A one-dimensional complex A₂BC with contact forces

The real line holds two bosons A of mass 5 and charge −1, one particle B of mass 2 and charge −1 and one particle C of mass 2 and charge 6. H = Σpᵢ²/2mᵢ + Σgᵢⱼδ(xᵢ − xⱼ) over six pairs (ħ = 1), with the charges' products g(AA) = 1, g(AB) = 1, g(AC) = −6 and g(BC) = −6. Is A₂BC stable, and where is the bottom E of its spectrum?

Decimal bounds, including those on the margin of stability, are rounded outwards (lower ones down, upper ones up). Percentages come from the printed bounds.

A pair of reduced mass μ has the cusp exp(−κ|x|), with κ = −μg: κ(AA) = −1 × 5/2 = −5/2, κ(AB) = −1 × 10/7 = −10/7, κ(AC) = 6 × 10/7 = 60/7 and κ(BC) = 6 × 1 = 6. So AC is bound at −½ × 60/7 × 6 = −180/7 and BC is bound at −½ × 6 × 6 = −18.

Hall–Post: the internal kinetic energy is the sum of the pairs' relative ones with weights (mᵢ + mⱼ)/14, and each weight divides that pair's energy. Dropping the AA and AB repulsion leaves E ≥ −2 × (180/7)/(1/2) − 18/(2/7) = −1161/7 ≥ −165.8572.

Barta: E is at least the least Hψ/ψ of any positive ψ. The product ψ of the six cusps cancels every δ, and decays in each gap at the rate a = Σκ of the pairs spanning it. With vᵢ = −∂ᵢ ln ψ/mᵢ, the six orderings up to reflection have
ordering | a | v | Hψ/ψ = −Σ½mv² | probability
AABC | 65/14, 100/7, 162/7 | −13/14, −27/14, −31/7, 81/7 | −845/392 − 3645/392 − 961/49 − 6561/49 = −4619/28 | 0.0354
AACB | 65/14, 100/7, 22/7 | −13/14, −27/14, 39/7, 11/7 | −845/392 − 3645/392 − 1521/49 − 121/49 = −1259/28 | 0.2605
ABAC | 65/14, 149/14, 162/7 | −13/14, −3, −5/2, 81/7 | −845/392 − 9 − 125/8 − 6561/49 = −4499/28 | 0.0475
ABCA | 65/14, 149/14, 65/14 | −13/14, −3, 3, 13/14 | −845/392 − 9 − 9 − 845/392 = −4373/196 | 0.2367
ACAB | 65/14, 149/14, 22/7 | −13/14, −3, 3/2, 11/7 | −845/392 − 9 − 45/8 − 121/49 = −77/4 | 0.3497
BAAC | 22/7, 149/14, 162/7 | −11/7, −3/2, −5/2, 81/7 | −121/49 − 45/8 − 125/8 − 6561/49 = −30893/196 | 0.0702
The least value, in AABC, proves E ≥ −4619/28 ≥ −164.9643. The probabilities go as 1/Πa, and averaging with their unrounded values gives E ≤ −48.2538.

The v need not be a gradient. Squaring ∂ᵢ + mᵢvᵢ proves E ≥ −max Σ½mv² whenever the separation speeds of two neighbours, before and after their exchange, add up to at least −2g: −2 for AA, −2 for AB, 12 for AC and 12 for BC. The optimum rounds to this, with v reversed and negated in mirror images.
ordering | v | Σ½mv²
AABC | −0.18, −1.18, −4, 7.39 | 74.1741
AACB | −1.54, −2.54, 4.79, 5.4 | 74.1621
ABAC | −0.54, −2.43, −1.61, 7.82 | 74.26655
ABCA | −2.36, −4.78, 1.22, 3.79 | 74.17105
ACAB | −3.8, −1.61, 3.06, 3.48 | 74.2115
BAAC | −0.81, −0.92, −1.92, 7.89 | 74.2402
In BAAC, for instance, BA has −0.11 − 1.89 = −2 with ABAC, AA has 2 × (−1) = −2 and AC has 9.81 + 2.19 = 12 with BACA. Hence E ≥ −74.26655.

For an upper bound, let the rate in a gap depend freely on the two groups that it separates: a = 10.5 for A–ABC, 6.4 for B–A₂C, 18.8 for C–A₂B, 16.6 for A₂–BC and 15.1 for AB–AC.
ordering | probability | v | Σ½mv² | contacts Σga
AABC | 0.0831 | −2.1, −1.22, −1.1, 9.4 | 104.3 | 10.5 + 16.6 − 112.8 = −85.7
AACB | 0.2440 | −2.1, −1.22, 5.1, 3.2 | 51.00 | 10.5 − 99.6 − 38.4 = −127.5
ABAC | 0.0913 | −2.1, −2.3, −0.74, 9.4 | 106.0 | 10.5 + 15.1 − 112.8 = −87.2
ABCA | 0.1635 | −2.1, −2.3, 2.3, 2.1 | 32.63 | 10.5 − 90.6 − 63 = −143.1
ACAB | 0.2683 | −2.1, −2.3, 1.74, 3.2 | 34.12 | −63 − 90.6 + 6.4 = −147.2
BAAC | 0.1498 | −3.2, −1.74, −0.74, 9.4 | 107.5 | 6.4 + 15.1 − 112.8 = −91.3
The unrounded entries give E ≤ −61.3645, and sums of 3, 8 and 24 such functions, with identical particles told apart and then symmetrized, give −62.8396, −64.1608 and −64.6723 (1.3 s).

Against E ≤ −64.6723, relative gaps are 156% for Hall–Post, 155% for Barta and 15% for the unrounded v, whose bound is −74.2053 (10 ms). Dropping the AA repulsion lowers that to −78.194. Dropping the AB repulsion lowers that to −80.899. Uncertified, the optimum's multipliers (and the trial state) give probability 0.185 (0.249) to ACAB, 0.202 (0.232) to AACB and 0.223 (0.174) to BAAC, the trial state's three likeliest orderings, while ⟨δ⟩ is 3.07 (5.13) for AA, 2.65 (3.81) for AB, 9.71 (8.89) for AC and 6.70 (5.89) for BC.

The same bound on the fragments gives thresholds of at least −56.4611 for B + A₂C, at least −45.0139 for A + ABC, −180/7 for AB + AC, −18 for A₂ + BC and 0 for C + A₂B. So A₂BC is stable, by at least 8.2112, or about 13% of |E|.